Local energies for the spin-1/2 XXZ model on a graph of six sites and nine bonds

The bonds ⟨ij⟩ are 1–2, 2–3, 2–4, 2–5, 3–4, 3–5, 4–5, 4–6, 5–6. H = Σ J [Δ SᵢᶻSⱼᶻ − SᵢˣSⱼˣ − SᵢʸSⱼʸ], in the sector whose total Sᶻ is N below its maximum. Enclose the lowest eigenvalue E₀ for
  (a) N = 2; J = 4; Δ = 1/2
  (b) N = 2; J = 4; Δ = 1

Bounds are rounded outwards (lower ones down, upper ones up). Percentages come from the rounded numbers as printed.

(a) No off-diagonal element is positive, so by Perron–Frobenius some ground state is nonnegative and has every symmetry. Up to the site permutation (4 5), the amplitudes (with their weights) are ψ₁ on ↓↓↑↑↑↑ (1), ψ₂ on ↓↑↓↑↑↑ (1), ψ₃ on ↓↑↑↓↑↑ (2), ψ₄ on ↓↑↑↑↑↓ (1), ψ₅ on ↑↓↓↑↑↑ (1), ψ₆ on ↑↓↑↓↑↑ (2), ψ₇ on ↑↓↑↑↑↓ (1), ψ₈ on ↑↑↓↓↑↑ (2), ψ₉ on ↑↑↓↑↑↓ (1), ψ₁₀ on ↑↑↑↓↓↑ (1), ψ₁₁ on ↑↑↑↓↑↓ (2). The weight w counts the configurations that share an amplitude. H is symmetric for the squared norm Σ wψ², and ⟨H⟩ = Σ wψ(Hψ)/Σ wψ². On the amplitudes, H acts as
  (Hψ)₁ = (3/2)ψ₁ − 2ψ₂ − 4ψ₃
  (Hψ)₂ = −2ψ₁ + (1/2)ψ₂ − 4ψ₃ − 2ψ₅
  (Hψ)₃ = −2ψ₁ − 2ψ₂ − (5/2)ψ₃ − 2ψ₄ − 2ψ₆
  (Hψ)₄ = −4ψ₃ + (3/2)ψ₄ − 2ψ₇
  (Hψ)₅ = −2ψ₂ − (1/2)ψ₅ − 4ψ₆ − 4ψ₈
  (Hψ)₆ = −2ψ₃ − 2ψ₅ − (7/2)ψ₆ − 2ψ₇ − 2ψ₈ − 2ψ₁₀
  (Hψ)₇ = −2ψ₄ − 4ψ₆ − (3/2)ψ₇ − 2ψ₉ − 4ψ₁₁
  (Hψ)₈ = −2ψ₅ − 2ψ₆ − (5/2)ψ₈ − 2ψ₉ − 2ψ₁₀
  (Hψ)₉ = −2ψ₇ − 4ψ₈ − (1/2)ψ₉ − 4ψ₁₁
  (Hψ)₁₀ = −4ψ₆ − 4ψ₈ − (3/2)ψ₁₀ − 4ψ₁₁
  (Hψ)₁₁ = −2ψ₇ − 2ψ₉ − 2ψ₁₀ − (3/2)ψ₁₁
The row sums are −9/2, −15/2, −21/2, −9/2, −21/2, −27/2, −27/2, −21/2, −21/2, −27/2, −15/2, so E₀ ≥ −27/2 (Gershgorin).

For any positive ψ, the lowest level is a weighted average of the entry-by-entry ratios Hψ/ψ, as the overlap of ψ with that nonnegative ground state shows. So the least ratio is a lower bound (Barta), while ⟨H⟩ is an upper bound. ψ = (2, 3, 3, 2, 5, 6, 5, 5, 4, 6, 3) gives Hψ = (−15, −49/2, −67/2, −19, −105/2, −69, −111/2, −109/2, −44, −65, −69/2), with ratios of about −7.5, −8.17, −11.17, −9.5, −10.5, −11.5, −11.1, −10.9, −11, −10.83, −11.5. The least gives E₀ ≥ −23/2 = −11.5, and ⟨H⟩ = (−30 − 147/2 − 201 − 38 − 525/2 − 828 − 555/2 − 545 − 176 − 390 − 207)/(4 + 9 + 18 + 4 + 25 + 72 + 25 + 50 + 16 + 36 + 18) = −6057/554 ≤ −10.9332.

ψ = (4, 7, 9, 6, 15, 20, 17, 16, 14, 20, 11) gives Hψ = (−44, −141/2, −193/2, −61, −331/2, −224, −379/2, −178, −149, −218, −237/2), with ratios of about −11, −10.07, −10.72, −10.17, −11.03, −11.2, −11.15, −11.125, −10.64, −10.9, −10.77. The least gives E₀ ≥ −56/5 = −11.2, and ⟨H⟩ = (−176 − 987/2 − 1737 − 366 − 4965/2 − 8960 − 6443/2 − 5696 − 2086 − 4360 − 2607)/(16 + 49 + 162 + 36 + 225 + 800 + 289 + 512 + 196 + 400 + 242) ≤ −10.9960.

Hence −11.2 ≤ E₀ ≤ −10.9960, a gap of 2.1% of the trial energy's depth below the best unsymmetrized configuration (at −3/2). Numerically (uncertified) E₀ ≈ −11.0031, so the lower bound has 97% of the slack.

(b) Now
  (Hψ)₁ = 3ψ₁ − 2ψ₂ − 4ψ₃
  (Hψ)₂ = −2ψ₁ + ψ₂ − 4ψ₃ − 2ψ₅
  (Hψ)₃ = −2ψ₁ − 2ψ₂ − 3ψ₃ − 2ψ₄ − 2ψ₆
  (Hψ)₄ = −4ψ₃ + 3ψ₄ − 2ψ₇
  (Hψ)₅ = −2ψ₂ − ψ₅ − 4ψ₆ − 4ψ₈
  (Hψ)₆ = −2ψ₃ − 2ψ₅ − 5ψ₆ − 2ψ₇ − 2ψ₈ − 2ψ₁₀
  (Hψ)₇ = −2ψ₄ − 4ψ₆ − 3ψ₇ − 2ψ₉ − 4ψ₁₁
  (Hψ)₈ = −2ψ₅ − 2ψ₆ − 3ψ₈ − 2ψ₉ − 2ψ₁₀
  (Hψ)₉ = −2ψ₇ − 4ψ₈ − ψ₉ − 4ψ₁₁
  (Hψ)₁₀ = −4ψ₆ − 4ψ₈ − 3ψ₁₀ − 4ψ₁₁
  (Hψ)₁₁ = −2ψ₇ − 2ψ₉ − 2ψ₁₀ − ψ₁₁
The row sums are −3, −7, −11, −3, −11, −15, −15, −11, −11, −15, −7, so E₀ ≥ −15.

ψ = (1, 1, 2, 1, 2, 3, 3, 2, 2, 3, 2) gives Hψ = (−7, −13, −18, −11, −24, −39, −35, −26, −24, −37, −18), with ratios of about −7, −13, −9, −11, −12, −13, −11.67, −13, −12, −12.33, −9. The least gives E₀ ≥ −13, and ⟨H⟩ = (−7 − 13 − 72 − 11 − 48 − 234 − 105 − 104 − 48 − 111 − 72)/(1 + 1 + 8 + 1 + 4 + 18 + 9 + 8 + 4 + 9 + 8) = −825/71 ≤ −11.6197.

ψ = (3, 5, 7, 4, 12, 18, 15, 13, 11, 17, 8) gives Hψ = (−29, −53, −81, −46, −146, −218, −179, −155, −125, −207, −94), with ratios of about −9.67, −10.6, −11.57, −11.5, −12.17, −12.11, −11.93, −11.92, −11.36, −12.18, −11.75. The least gives E₀ ≥ −207/17 ≥ −12.1765, and ⟨H⟩ = (−87 − 265 − 1134 − 184 − 1752 − 7848 − 2685 − 4030 − 1375 − 3519 − 1504)/(9 + 25 + 98 + 16 + 144 + 648 + 225 + 338 + 121 + 289 + 128) ≤ −11.9465.

Hence −12.1765 ≤ E₀ ≤ −11.9465, a gap of 2.6% of the trial energy's depth below the best unsymmetrized configuration (at −3). Numerically E₀ ≈ −11.9585, so the lower bound has 95% of the slack.